Critical couplings of the tail ln(r)/r⁸ outside a hard core in two dimensions, from Birman–Schwinger traces

In the continuum in two dimensions, H = −∇² − g v(r) (ħ = 1, mass ½), with v(r) = ln(r)/r⁸ outside a hard core at r = 1, where the wavefunction vanishes. Bound states with |m| = 1 appear at couplings g₁ < g₂ < …. Bound the first two from the sums Tₙ = Σⱼ gⱼ⁻ⁿ, then repeat for |m| = 2 and for |m| = 3.

Bounds are rounded outwards (lower ones down, upper ones up). Percentages come from the printed numbers.

At zero energy the decaying radial function is f/r, with f″ − f′/r = −g v f and f(∞) = 1. It fits the core when the Jost function D(g) = f(1) vanishes. In f = Σ(−g)ⁿfₙ, with f₀ = 1, the step from v fₙ to fₙ₊₁ turns r^(−p) into r^(2−p)/((p − 2)p). Logarithms follow by differentiating in p. With D = Σ(−g)ⁿdₙ:

v f₀ = ln(r)/r⁸
f₁ = 7/(1152r⁶) + ln(r)/(48r⁶)
d₁ = 7/1152 ≈ 0.006076389
d₂ = 1145/113799168, d₃ = 5791/758661120000, d₄ ≈ 3.308327×10⁻¹², d₅ ≈ 9.263589×10⁻¹⁶, d₆ ≈ 1.812719×10⁻¹⁹

Decimals are shown rounded, and later steps use unrounded values. D is the determinant Π(1 − g/gⱼ) of a positive kernel, so T₁ = d₁, T₂ = d₁T₁ − 2d₂, and so on by Newton's identities:

T₂ = 49/1327104 − 1145/56899584 = 2549/151732224 ≈ 0.00001679933
T₃ = 2549/24970788864 − 1145/18728091648 + 5791/252887040000 ≈ 6.384072×10⁻⁸
T₄ ≈ 3.8792106×10⁻¹⁰ − 1.6902791×10⁻¹⁰ + 4.638220×10⁻¹¹ − 1.323331×10⁻¹¹ ≈ 2.520420×10⁻¹⁰
T₅ ≈ 1.001928×10⁻¹², T₆ ≈ 3.988434×10⁻¹⁵

Positivity means Tₙ^(−1/n) < g₁ < Tₙ₋₁/Tₙ. By Bonferroni's inequalities, the first zero of D cut off at order n is a lower bound for odd n and an upper one for even n. A validated node count gives 251.115510 < g₁ < 251.115512, and brackets give each printed bound's relative error, from the middle of that interval.

n | Tₙ^(−1/n) | Tₙ₋₁/Tₙ | zero at order n
1 | 164 (35%) | none | 164 (35%)
2 | 243.9 (2.9%) | 362 (44%) | none
3 | 250.20 (0.36%) | 264 (5.1%) | 246.1 (2.0%)
4 | 250.97 (0.058%) | 253.3 (0.87%) | 251.51 (0.16%)
5 | 251.091 (0.0098%) | 251.56 (0.18%) | 251.096 (0.0078%)
6 | 251.1113 (0.0017%) | 251.209 (0.037%) | 251.11622 (0.00028%)

Four traces also define a 2×2 Ritz problem, (T₁ − gT₂)(T₃ − gT₄) = (T₂ − gT₃)², or g² − 2896.050g + 666899.1 = 0. Its roots G₁ ≈ 252.25 and G₂ ≈ 2643.8 give g₁ ≤ 252.3, 1.8 times closer than T₃/T₄, and g₂ ≤ 2644. Taking G₂⁻⁴ ≈ 2.05×10⁻¹⁴ out of T₄ raises that trace's bound from 250.9757 to g₁ ≥ 250.9808, which removes 3.6% of its error. Taking G₁⁻² ≈ 0.000015716 out of T₂ gives g₂ ≥ 960, which is 18% below the node count's g₂ ≈ 1165.7.

For |m| = 2, the divisor is (p − 2)(p + 2):
v f₀ = ln(r)/r⁸
f₁ = 1/(225r⁶) + ln(r)/(60r⁶)
d₁ = 1/225 ≈ 0.004444444
v f₁ = ln(r)/(225r¹⁴) + ln²(r)/(60r¹⁴)
f₂ = 409/(66355200r¹²) + 67 ln(r)/(1382400r¹²) + ln²(r)/(11520r¹²)
d₂ = 409/66355200 ≈ 6.163797×10⁻⁶
d₃ ≈ 4.136131×10⁻⁹, d₄ ≈ 1.632711×10⁻¹²
T₂ = 1/50625 − 409/33177600 = 2053/276480000 ≈ 7.425492×10⁻⁶
T₃ = 2053/62208000000 − 409/14929920000 + 72329/5829038899200 ≈ 1.801592×10⁻⁸
T₄ ≈ 8.0070772×10⁻¹¹ − 4.5769227×10⁻¹¹ + 1.8382803×10⁻¹¹ − 6.530843×10⁻¹² ≈ 4.615351×10⁻¹¹
Then g² − 3933.496g + 1374545 = 0, so 383.67 ≤ g₁ ≤ 387.7 and, from T₂, 1138 ≤ g₂ ≤ 3546.

For |m| = 3, the divisor is (p − 2)(p + 4):
v f₀ = ln(r)/r⁸
f₁ = 1/(288r⁶) + ln(r)/(72r⁶)
d₁ = 1/288 ≈ 0.003472222
v f₁ = ln(r)/(288r¹⁴) + ln²(r)/(72r¹⁴)
f₂ = 83/(20155392r¹²) + 19 ln(r)/(559872r¹²) + ln²(r)/(15552r¹²)
d₂ = 83/20155392 ≈ 4.118005×10⁻⁶
d₃ = 1031/417942208512, d₄ ≈ 8.911891×10⁻¹³
T₂ = 1/82944 − 83/10077696 = 77/20155392 ≈ 3.820318×10⁻⁶
T₃ = 77/5804752896 − 83/5804752896 + 1031/139314069504 = 887/139314069504 ≈ 6.366909×10⁻⁹
T₄ ≈ 2.2107323×10⁻¹¹ − 1.5732086×10⁻¹¹ + 8.565445×10⁻¹² − 3.564757×10⁻¹² ≈ 1.137593×10⁻¹¹
Then g² − 5193.536g + 2570907 = 0, so 544.5 ≤ g₁ ≤ 554.2 and, from T₂, 1331 ≤ g₂ ≤ 4640.

In these two cases node counts give g₁ ≈ 384.18 and 545.93, and g₂ ≈ 1432.7 and 1730.4, so g₂/g₁ goes from 4.64 to 3.73 and 3.17. Bargmann's 1/T₁ now falls short of g₁ by 41% and 47%, and T₂^(−1/2) by 4.5% and 6.3%. Since 554.2 < 960, the first |m| = 3 level binds before the second |m| = 1 level.